Bounds on ground-state correlations in the t–J model on the three-leg ladder at n = 1/2

Spin-½ electrons move on an infinite one-dimensional lattice with sites A, B and C in each cell, and the operators c are projected so that no site is doubly occupied. Each cell's bonds, with the far end's cell offset in brackets, are of three types:
  α (legs): A–A(1), C–C(1), with t = 1, J = 0.5
  β (legs): B–B(1), with t = 1, J = 0.5
  γ (rungs): A–B, B–C, with t = 1.5, J = 1.12
Coordination numbers are 3 for A and C, and 4 for B.

  H = Σ_bonds [−t T_ij + J(S_i·S_j − (1/4) n_i n_j)],

with T_ij = Σ_σ (c†_iσ c_jσ + h.c.), n_i = n_i↑ + n_i↓ and S_i the spin at i. There are n = 1/2 electrons per site, or 3/2 per cell, and e is the ground-state energy per site. What can be proved about ⟨n(A0) n(A1)⟩ and ⟨n(B0)⟩ and about other local means, in any ground state averaged over the translations and point symmetries of H? Sites are named by position, so B1 is site B of cell 1.

Bounds and proved ranges are rounded outwards (lower ends down, upper ends up). Percentages and ratios come from the printed numbers.

Averaging also over spin rotations changes none of the means bounded here. The state's expectation values (moments) have the given density, and obey four more kinds of constraint. Minimizing and maximizing a mean over all symmetric moments that do so is a semidefinite program, whose dual certifies the range.

Positivity: ⟨O†O⟩ ≥ 0 for every O on one bond, and for all linear combinations of the following. Operators are taken from windows: those of radius 0 to 4, counted in bonds, around the sites A0 B0 hold 2, 7, 13, 19 and 25 sites. The largest supplies c_i. That of radius 1 supplies S_i; n_i; c†_i c_j; c_i c_j; ñ_i c_j; S_i c_j; S_i S_j; S_i c_l. Here a pair i, j is a bond; l is two bonds from i; ñ_i = n_i − 2/3. Adjoints and all spin components are included. Positivity is also imposed for all O on the sites A0 B0 A1 B1. These involve 691 moments and give e ≥ −1.2172.

Energy: a ground state lies below every trial state. Uncorrelated sites, filled at random, have energy −187/2400. A Fermi sea with one fixed spin direction on each site (a net spin of 0.25 per site) gives e ≤ −0.9193. Matrix-product states of bond dimension 16, 40 and 100 give e ≤ −1.0916, −1.1157 and −1.1269. So the moments' energy is held below −1.1269.

Stationarity: ⟨[H, O]⟩ = 0 for every number-conserving O. A search among O of low degree gave ten independent equations with no new moments, raising the bound to −1.2170. An example follows. We write S_ij = ½ c†_i σ c_j + h.c. (σ being the Pauli matrices).
O = Σ_σ c†_iσ c_jσ − h.c., with i = B0, j = A0, gives after merging equivalent terms
  −3⟨n(A0)⟩ + 3⟨n(B0)⟩ − 1.5⟨T(A0,C0)⟩ − 0.28⟨n(A0) T(B0,C0)⟩ + 0.75⟨n(B0) T(A0,C0)⟩ + 1.12⟨S(A0)·S(B0,C0)⟩ − 3⟨S(B0)·S(A0,C0)⟩ − ⟨n(A0) T(B0,A1)⟩ + 0.25⟨n(A1) T(A0,B0)⟩ + 4⟨S(A0)·S(B0,A1)⟩ − ⟨S(A1)·S(A0,B0)⟩ + ⟨n(B0) T(A0,B1)⟩ − 0.25⟨n(B1) T(A0,B0)⟩ − 4⟨S(B0)·S(A0,B1)⟩ + ⟨S(B1)·S(A0,B0)⟩ = 0.
Without stationarity, the moments found at the lowest and highest ⟨n(A0) n(A1)⟩ make it 0.84 and −0.87.

Stability: the state is a ground state of H − μN for some chemical potential μ, so ⟨O†[H − μN, O]⟩ ≥ 0. This is imposed for linear combinations of one-site operators from the window of radius 1. Since μ is unknown, they have to conserve N. For Hermitian O it is the sum rule ⟨[O, [H, O]]⟩ ≥ 0:
  O = n(A0) gives 1.5⟨T(A0,B0)⟩ + 2⟨T(A0,A1)⟩ ≥ 0;
  O = Sᶻ(A0) gives 0.375⟨T(A0,B0)⟩ − (56/75)⟨S(A0)·S(B0)⟩ + 0.5⟨T(A0,A1)⟩ − (2/3)⟨S(A0)·S(A1)⟩ ≥ 0.

The table has the proved ranges as constraints are added, and then as some are weakened again.
constraints | ⟨n(A0) n(A1)⟩ | ⟨n(B0)⟩ | seconds
single bonds and energy | 0.000 to 0.636 | 0.099 to 0.944 | <0.1
positivity and energy | 0.043 to 0.344 | 0.288 to 0.734 | 4
+ stationarity | 0.062 to 0.317 | 0.384 to 0.653 | 4
+ stability | 0.062 to 0.317 | 0.384 to 0.653 | 4
all four, with the mean-field ceiling −0.9193 | 0.010 to 0.448 | 0.260 to 0.794 | 4
no energy ceiling | 0.000 to 0.643 | 0.075 to 0.931 | 3
no energy ceiling and no stability | 0.000 to 0.644 | 0.073 to 0.932 | 3
For ⟨n(A0) n(A1)⟩, stationarity narrows the range by 15%. With no ceiling it is 2.5 times as wide. For ⟨n(B0)⟩, stationarity narrows the range by 40%. With no ceiling it is 3.2 times as wide.

With all constraints, the proved ranges are these, beside uncertified values.
mean | bonds apart | proved range | best trial state | mean field
⟨n(B0)⟩ | 0 | 0.384 to 0.653 | 0.510 | 0.500
⟨n(A0)⟩ | 0 | 0.423 to 0.558 | 0.495 | 0.500
⟨T(A0,B0)⟩ | 1 | 0.292 to 0.704 | 0.547 | 0.707
⟨T(A0,A1)⟩ | 1 | 0.282 to 0.676 | 0.475 | 0.318
⟨T(B0,B1)⟩ | 1 | 0.040 to 0.637 | 0.370 | 0.000
⟨T(A0,A2)⟩ | 2 | −0.348 to 0.457 | 0.125 | 0.000
⟨T(A0,C0)⟩ | 2 | −0.355 to 0.600 | 0.133 | 0.000
⟨S(B0)·S(B1)⟩ | 1 | −0.232 to 0.080 | −0.046 | 0.063
⟨S(A0)·S(B0)⟩ | 1 | −0.176 to 0.031 | −0.070 | 0.031
⟨S(A0)·S(A1)⟩ | 1 | −0.177 to 0.053 | −0.055 | 0.056
⟨S(A0)·S(A2)⟩ | 2 | −0.259 to 0.105 | −0.008 | 0.063
⟨n(A0) n(A1)⟩ | 1 | 0.062 to 0.317 | 0.199 | 0.225
⟨n(B0) n(B1)⟩ | 1 | 0.053 to 0.461 | 0.234 | 0.250
⟨n(A0) n(B0)⟩ | 1 | 0.094 to 0.302 | 0.192 | 0.125
⟨n(A0) n(B1)⟩ | 2 | 0.142 to 0.350 | 0.243 | 0.250
⟨n(A0) n(C0)⟩ | 2 | 0.073 to 0.400 | 0.237 | 0.250

The sign of the spin correlation is left open for ⟨S(B0)·S(B1)⟩, ⟨S(A0)·S(B0)⟩, ⟨S(A0)·S(A1)⟩ and ⟨S(A0)·S(A2)⟩. The ranges exclude the mean-field value of ⟨T(A0,B0)⟩, ⟨T(B0,B1)⟩ and ⟨S(A0)·S(A1)⟩. The energy itself is known to 8.6% of the 1.0490 gained over the uncorrelated sites: −1.2170 ≤ e ≤ −1.1269.